22 particles with the Yukawa repulsion exp(−5r)/r in a periodic 3D cell

22 identical classical particles lie in a periodic cell of volume 22, which is a 2 : 2 : 1 box. They and their images interact by v(r) = exp(−5r)/r. Enclose e₀, the least value of the energy per particle e.

Bounds are rounded outwards (lower ones down, upper ones up). Gaps come from the printed bounds.

The edges are 3.53, 3.53, 1.765, and the wave exp(2πik·x) with indices (n₁ n₂ n₃) has k² = q/12.463, where q = n₁² + n₂² + 4n₃². Take Ewald's split v = s + w with s = ∫ exp(−τr²) exp(−6.25/τ) dτ/√(πτ) over τ > π, and let a hat denote the Fourier transform. Then e = b + ½ Σ s(r) + ½ Σ m ŵ(k). The first sum is over a particle's partners and images, averaged over particles, and the second over k ≠ 0, with m = |Σ exp(2πik·x)|²/484. The constant is b = [ŵ(0) − w(0)]/2 = 0.012788. Both sums are nonnegative, so e₀ ≥ 0.01278.

A Bravais lattice fits if its reciprocal basis has integer indices with determinant ±22. The best found are:
basis | q | first three r (partners) | ½ Σ s | ½ Σ m ŵ | e, at most
(1 3 1) (1 3 −1) (4 1 0) | 14, 14, 17 | 1.015 (2), 1.103 (4), 1.157 (2) | 0.00564 | 0.00277 | 0.02120
(3 −1 −1) (1 3 1) (0 3 −1) | 14, 14, 13 | 1.005 (2), 1.076 (2), 1.079 (2) | 0.00615 | 0.00300 | 0.02194
(1 3 1) (1 3 −1) (3 −2 0) | 14, 14, 13 | 1.015 (2), 1.055 (4), 1.157 (2) | 0.006333 | 0.003053 | 0.02218
(2 −2 −1) (3 2 0) (1 0 2) | 12, 13, 17 | 0.989 (2), 1.04 (2), 1.123 (2) | 0.006575 | 0.003179 | 0.02255
None of 304 numerical descents beats the first.

Following Delsarte and Yudin, move a function g(x) = Σ g_k cos(2πk·x)/22 from the first sum to the second. Both stay nonnegative if g lies below s summed over images and g_k ≥ −ŵ(k), and the bound rises by [g₀ − g(0)]/2. Linear programs find g, and Taylor bounds on boxes prove the inequality. Gaps are relative to the 0.00841 between b and the upper bound. Unused waves have g_k = 0, so their ½ Σ m ŵ is dropped, which is listed for the best trial on the same scale. The relaxed (dual) optimum can give an unused wave an impossible m ≤ −0.002, and the first with k² < 5.5 is named.
q up to | waves | lower bound | gap | dropped | violated | seconds
4 | 14 | 0.01351 | 91% | 33% | m(1 0 1) = −0.32 | 0.2
9 | 70 | 0.01695 | 51% | 33% | m(3 1 0) = −0.26 | 0.3
14 | 118 | 0.01831 | 34% | 16% | m(1 0 2) = −0.047 | 0.4
30 | 364 | 0.02038 | 9.8% | under 0.1% | m(4 1 2) = −0.046 | 0.7
45 | 670 | 0.02050 | 8.3% | under 0.1% | m(7 1 0) = −0.059 | 1.9
58 | 950 | 0.02050 | 8.3% | under 0.1% | m(5 0 3) = −0.036 | 1.8
So 0.02050 ≤ e₀ ≤ 0.02120.

Some waves of the best certificate, with m averaged over those related by symmetry (uncertified; 0 means zero within the solvers' tolerance):
indices | number | q | k | ŵ | ŵ + g_k | m, relaxed | m, trial
(1 0 0) | 4 | 1 | 0.283 | 0.0474 | 0.0645 | 0 | 0
(1 1 0) | 4 | 2 | 0.401 | 0.0331 | 0.0451 | 0 | 0
(0 0 1) | 2 | 4 | 0.567 | 0.0166 | 0.0218 | 0 | 0
(2 0 1) | 8 | 8 | 0.801 | 0.00454 | 0.00426 | 0 | 0
(2 2 0) | 4 | 8 | 0.801 | 0.00454 | 0.00440 | 0 | 0
(2 1 1) | 16 | 9 | 0.850 | 0.00332 | 0.00257 | 0 | 0
(3 0 0) | 4 | 9 | 0.850 | 0.00332 | 0.00279 | 0 | 0
(3 1 0) | 8 | 10 | 0.896 | 0.00244 | 0.00166 | 0 | 0
(2 2 1) | 8 | 12 | 0.981 | 0.00132 | 0.00032 | 0 | 0
(3 0 1) | 8 | 13 | 1.021 | 0.000980 | 0.00010 | 0 | 0
(3 2 0) | 8 | 13 | 1.021 | 0.000980 | 0.00018 | 0 | 0
(3 1 1) | 16 | 14 | 1.060 | 0.000727 | 0 | 0.21 | 0.25
(0 0 2) | 2 | 16 | 1.133 | 0.000402 | 0 | 0.51 | 1
(4 0 0) | 4 | 16 | 1.133 | 0.000402 | 0 | 0.20 | 0
(1 0 2) | 8 | 17 | 1.168 | 0.000300 | 0 | 0.0016 | 0
(3 2 1) | 16 | 17 | 1.168 | 0.000300 | 0 | 0.28 | 0.25
(4 1 0) | 8 | 17 | 1.168 | 0.000300 | 0 | 0.11 | 0.25
(1 1 2) | 8 | 18 | 1.202 | 0.000224 | 0 | 0.11 | 0
(3 3 0) | 4 | 18 | 1.202 | 0.000224 | 0 | 0.16 | 0
(2 0 2) | 8 | 20 | 1.267 | 0.000126 | 0 | 0.051 | 0
(5 2 0) | 8 | 29 | 1.525 | 9.84×10⁻⁶ | 6.1×10⁻⁵ | 0 | 0.25
Over all waves, and from unrounded values, the trial's ½ Σ (ŵ + g_k) m is 9% of the gap, with 9% from (5 2 0), and its pairs' s − g is the rest.

The infinite fcc crystal has e = 0.02063. That lies within the enclosure, so no frustration is proved.